Slowest relaxation of a stirred mixture of 4 species

N particles react by
2A ⇌ A + D, k = 9 forward, 6 back
2A ⇌ 2B, k = 1 forward, 4 back
2A ⇌ B + D, k = 3 forward, 4 back
2A ⇌ 2C, k = 27 forward, 12 back
A + B ⇌ B + D, k = 6 forward, 4 back
A + B ⇌ 2C, k = 27 forward, 6 back
2C ⇌ C + D, k = 2 forward, 2 back
at rates k·nn′/N, or k·n(n − 1)/N for like reactants. Bound the master equation's least nonzero decay rate Δ, over all compositions, as N → ∞.

All bounds are rounded outwards (lower ones down, upper ones up). The percentage width comes from the printed bounds.

Write dp/dt = −Hp/N. Detailed balance holds at A:B:C:D = 2:1:3:3, so H is similar to a sum of positive terms hᵢⱼ, one for each pair of particles. Two particles: H = [[80,0,−6,−8,−4,−24,0], [0,33,0,0,−4,−12,0], [−18,0,6,0,0,0,0], [−2,0,0,8,0,0,0], [−6,−6,0,0,8,0,0], [−54,−27,0,0,0,40,−2], [0,0,0,0,0,−4,2]] on AA,AB,AD,BB,BD,CC,CD; and H = 0 on any other pair. So a pair term has norm at most 103.602.

Upper bounds. The fractions obey a′ = −71a² − 33ab + 6ad + 8b² + 12bd + 30c², b′ = 5a² − 27ab − 8b² − 4bd + 6c², c′ = 54a² + 54ab − 38c² + 2cd, d′ = 12a² + 6ab − 6ad − 8bd + 2c² − 2cd. Near an equilibrium, linear observables are eigenfunctions up to an error of order 1/√N, so each nonzero eigenvalue x of the linearized dynamics is at least Δ. Among the species present, its matrix is minus the Jacobian. For absent species it is instead minus the rate matrix of one such particle in that background, which counts as lost when a reaction leaves two of them. For example, by composition A:B:C:D,
0:0:0:1 has [[6,0,0,0], [0,8,0,0], [0,0,2,0], [0,0,0,0]], x(x − 2)(x − 6)(x − 8) = 0, so Δ ≤ 2.
2:1:3:3 has [[299,14,−180,−24], [7,82,−36,4], [−270,−108,222,−6], [−36,12,−6,26]]/9, x(27x³ − 1887x² + 23748x − 60632) = 0, so Δ ≤ 3.455.

Lower bounds. H² sums products of pair terms that coincide (≥ 0), share one particle (T) or are disjoint (R ≥ 0). If T + tR ≥ κH for n particles and some fixed t, averaging over the n-subsets of N particles gives T + tR(n − 3)/(N − 3) ≥ κH(N − 2)/(n − 2). For large N the left side is at most H², so Δ ≥ κ/(n − 2).

Lower bounds on Δ as n grows. Knabe's version uses only the n-particle gap ε and the pair term's norm, and the other columns are κ/(n − 2):
n | largest matrix | gap ε of H ≥ | Knabe (ε − 103.602)/(n − 2) | t = 0 | t = 1 | t = 100 | seconds
3 | 19 | 2.818 | none | fails (≈ −33) | fails (≈ −33) | fails (≈ −33) | 0.02
4 | 34 | 4.909 | none | fails (≈ −14) | fails (≈ −7.0) | fails (≈ −0.57) | 0.02
5 | 55 | 6.609 | none | fails (≈ −4.1) | fails (≈ −2.3) | 1.76 | 0.03
7 | 119 | 10.12 | none | fails (≈ −1.8) | fails (≈ −0.45) | 1.964 | 0.06
10 | 285 | 15.91 | none | fails (≈ −0.78) | 0.788 | 1.987 | 0.4

So 1.987 ≤ Δ ≤ 2, a width of 0.65% of the upper bound. A worst state (uncertified) at n = 10, t = 100 has mean composition ≈0:≈0:10:90%, against 0:0:0:100% for the best equilibrium above.